Choosing moments to bound the energy of a nine-site piece of the triangular lattice in the Hubbard model

The sites, with one orbital each, lie on a triangular grid:

 1   2       3
   4   5   6   7
         8       9

The 12 nearest-neighbour bonds are 1–2, 4–5–6–7, 1–4, 2–4, 2–5, 3–6, 3–7, 5–8, 6–8 and 7–9. The Hamiltonian is H = −Σ tᵢⱼhᵢⱼ + U Σ nᵢ↑nᵢ↓, where hᵢⱼ = Σσ (c†ᵢσ cⱼσ + h.c.) hops along a bond. The hopping tᵢⱼ is 0.5 on 5–6, and 1 on the other bonds, with U = 2.

E₀ is the lowest energy of this finite lattice model with seven electrons. Which of 10 families of constraints raise a lower bound on it most?

Bounds are rounded outwards (lower ones down, upper ones up). Unless stated otherwise, gaps and percentages come from the printed numbers.

The one-electron levels are −2.802, −2.236, −0.967, −0.178, 0.500, 1, 1.296, 1.607 and 1.780, so seven free electrons leave an open shell, with one in the orbital at −0.178, at a total of −12.19. With the interaction, the best determinant found gives E₀ ≤ −9.6663, and a Lanczos vector of spin 1/2 over 10,584 determinants gives E₀ ≤ −10.0587. Their difference, 0.3924, serves as the correlation energy.

A ground state chosen with total Sᶻ = ½ makes the matrix ⟨A†B⟩ positive semidefinite for A, B in any list of operators, and has ⟨A†(Σnᵢ − 7)⟩ = ⟨A†(Sᶻ − ½)⟩ = 0, so the least ⟨H⟩ under these conditions is a lower bound. The first list has 1, cᵢσ, nᵢ, nᵢ↑nᵢ↓, cᵢ↑cᵢ↓, the spins Sᵢ and their adjoints. Averaging over the symmetry (2↔4) leaves 398 unknown moments, and the bound is −12.1886, which up to rounding is no better than dropping the interaction. No state has the optimal moments found. They make site 7 empty, single and double with probabilities p₀ = 0.111, p₁ = 0.889 and p₂ = 0.000, for which Cauchy–Schwarz limits √(⟨h₃₇⟩² + ⟨h₆₇⟩² + ⟨h₇₉⟩²) to √(8p₁)(√p₀ + √p₂) = 0.89, yet they have √(1.163² + 0.845² + 1.286²) = 1.93.

At site 2 the equations of motion are
  [c₂↑, H] = −c₁↑ − c₄↑ − c₅↑ + 2n₂↓c₂↑,
  [n₂↓c₂↑, H] = 2n₂↓c₂↑ − (n₂↓c₁↑ − S⁻₂c₁↓ + c†₁↓c₂↑c₂↓) − (n₂↓c₄↑ − S⁻₂c₄↓ + c†₄↓c₂↑c₂↓) − (n₂↓c₅↑ − S⁻₂c₅↓ + c†₅↓c₂↑c₂↓).
They suggest some of these 10 candidates, each taken together with adjoints, spin-rotated images and i ↔ j:
- Hubbard operators: nᵢ↓cᵢ↑ on the 9 sites
- bond hops: c†ᵢσ cⱼσ′ on the 12 bonds
- bond pairs: cᵢσ cⱼσ′ on the 12 bonds
- spin-dressed electrons: Sᶻᵢcⱼ↑ + S⁻ᵢcⱼ↓ on the 12 bonds
- charge-dressed electrons: nᵢcⱼ↑ on the 12 bonds
- spin-3/2 operators: S⁺ᵢcⱼ↓ on the 12 bonds
- distant pairs: cᵢσ cₖσ′ on the 11 pairs i, k two bonds apart
- two-site density matrices: ρ ⪰ 0 on the 12 bonds
- three-site density matrices: ρ ⪰ 0 on the 16 connected triples
- stationarity conditions: ⟨[H, A†B]⟩ = 0, true of any eigenstate, for A and B of the form cᵢ↑ or nᵢ↓cᵢ↑

Each round tries every candidate left. The table gives the share of the remaining gap that it closes, and the best is kept. A row ends when its family is kept, and too large means over 3500 moments. We stop after five rounds. Figures for sets whose bounds aren't printed use unrounded values.

candidate | round 1 | round 2 | round 3 | round 4 | round 5
Hubbard operators | 88%
bond hops | 83% | 24% | 13% | too large | too large
bond pairs | 32% | 0% | 0% | 8% | 8%
spin-dressed electrons | 0% | 65%
charge-dressed electrons | 41% | 33% | 40% | too large | too large
spin-3/2 operators | 0% | 4% | 28% | too large | too large
distant pairs | 0.3% | 0% | 1% | 0% | 0%
two-site density matrices | 42% | 19% | 8% | 0% | 0%
three-site density matrices | 76% | 48% | 46%
stationarity conditions | 0% | 4% | 3% | 16%

round | added | moments | largest block | seconds for the kept set | E₀ ≥ | gap/correlation energy
1 | Hubbard operators | 570 | 23 | 0.3 | −10.3223 | 67%
2 | spin-dressed electrons | 1381 | 35 | 1.6 | −10.1502 | 23%
3 | three-site density matrices | 3041 | 35 | 17 | −10.1078 | 13%
4 | stationarity conditions | 3149 | 35 | 23 | −10.0998 | 10%
5 | bond pairs | 3360 | 35 | 28 | −10.0965 | 9.6%

The spin-dressed electrons work together with the Hubbard operators: they raise the bound by under 0.001 in round 1, but by 0.1721 in round 2. Once the Hubbard operators are in, the gain from bond hops falls from 1.776 to 0.064. Leaving one family out of the final set multiplies its gap by 2.6 (Hubbard operators), 2.6 (spin-dressed electrons), 2.4 (three-site density matrices), 1.20 (stationarity conditions) and 1.09 (bond pairs).

Here are some uncertified moments of the optima found, beside the symmetry-averaged trial state's. Spin correlations are left out where the energy needn't fix them yet.

moment | round 1 | round 2 | round 5 | trial state
⟨n₁⟩ | 0.725 | 0.714 | 0.713 | 0.697
⟨n₂⟩ | 0.654 | 0.642 | 0.644 | 0.644
⟨n₃⟩ | 0.799 | 0.786 | 0.777 | 0.788
⟨n₅⟩ | 0.801 | 0.819 | 0.825 | 0.822
⟨n₆⟩ | 0.773 | 0.770 | 0.765 | 0.760
⟨n₁↑n₁↓⟩ | 0.051 | 0.065 | 0.070 | 0.073
⟨n₂↑n₂↓⟩ | 0.067 | 0.068 | 0.070 | 0.071
⟨n₃↑n₃↓⟩ | 0.069 | 0.081 | 0.087 | 0.092
⟨n₅↑n₅↓⟩ | 0.080 | 0.108 | 0.115 | 0.118
⟨n₆↑n₆↓⟩ | 0.095 | 0.104 | 0.105 | 0.108
⟨h₁₂⟩ | 1.086 | 1.102 | 1.111 | 1.123
⟨h₂₄⟩ | 1.230 | 1.252 | 1.258 | 1.259
⟨h₂₅⟩ | 0.744 | 0.712 | 0.698 | 0.684
⟨h₃₆⟩ | 1.102 | 1.083 | 1.086 | 1.077
⟨h₃₇⟩ | 1.147 | 1.192 | 1.210 | 1.214
⟨S₁·S₂⟩ | – | −0.153 | −0.150 | −0.151
⟨S₂·S₄⟩ | – | −0.180 | −0.183 | −0.185
⟨S₂·S₅⟩ | – | −0.072 | −0.060 | −0.055
⟨S₃·S₆⟩ | – | −0.155 | −0.147 | −0.139

The mean occupations per one-electron orbital, each rounded on its own, are:

level | round 1 | round 2 | round 5 | trial state
−2.802 | 1.983 | 1.972 | 1.971 | 1.971
−2.236 | 1.971 | 1.962 | 1.962 | 1.962
−0.967 | 1.762 | 1.866 | 1.884 | 1.898
−0.178 | 1.008 | 1.013 | 1.010 | 1.012
0.500 | 0.192 | 0.099 | 0.078 | 0.056
1.000 | 0.039 | 0.016 | 0.015 | 0.015
1.296 | 0.023 | 0.033 | 0.037 | 0.036
1.607 | 0.020 | 0.024 | 0.025 | 0.027
1.780 | 0.002 | 0.016 | 0.019 | 0.022

With the multipliers checked in interval arithmetic, the families kept give −10.0965 ≤ E₀ ≤ −10.0587. For other values of U, here is the bracket with the first list and Hubbard operators, and the share of it that one more family closes. Families that would need 1800 moments or more in the original model are left out.

U | −8 | −2 | 1 | 4 | 8 | 16
E₀ ≤ | −29.319 | −15.304 | −11.009 | −8.700 | −7.263 | −6.174
E₀ ≥ | −30.831 | −15.680 | −11.098 | −9.293 | −8.186 | −7.285
bond hops | 16% | 29% | 24% | 22% | 19% | 16%
bond pairs | 0% | 0% | 0% | 0% | 1% | 1%
spin-dressed electrons | 17% | 27% | 64% | 66% | 65% | 66%
charge-dressed electrons | 34% | 43% | 41% | 28% | 30% | 37%
spin-3/2 operators | 1% | 3% | 5% | 3% | 3% | 3%
distant pairs | 0% | 0% | 0% | 0% | 0% | 0%
two-site density matrices | 29% | 16% | 19% | 21% | 28% | 37%
stationarity conditions | 1% | 3% | 4% | 4% | 5% | 6%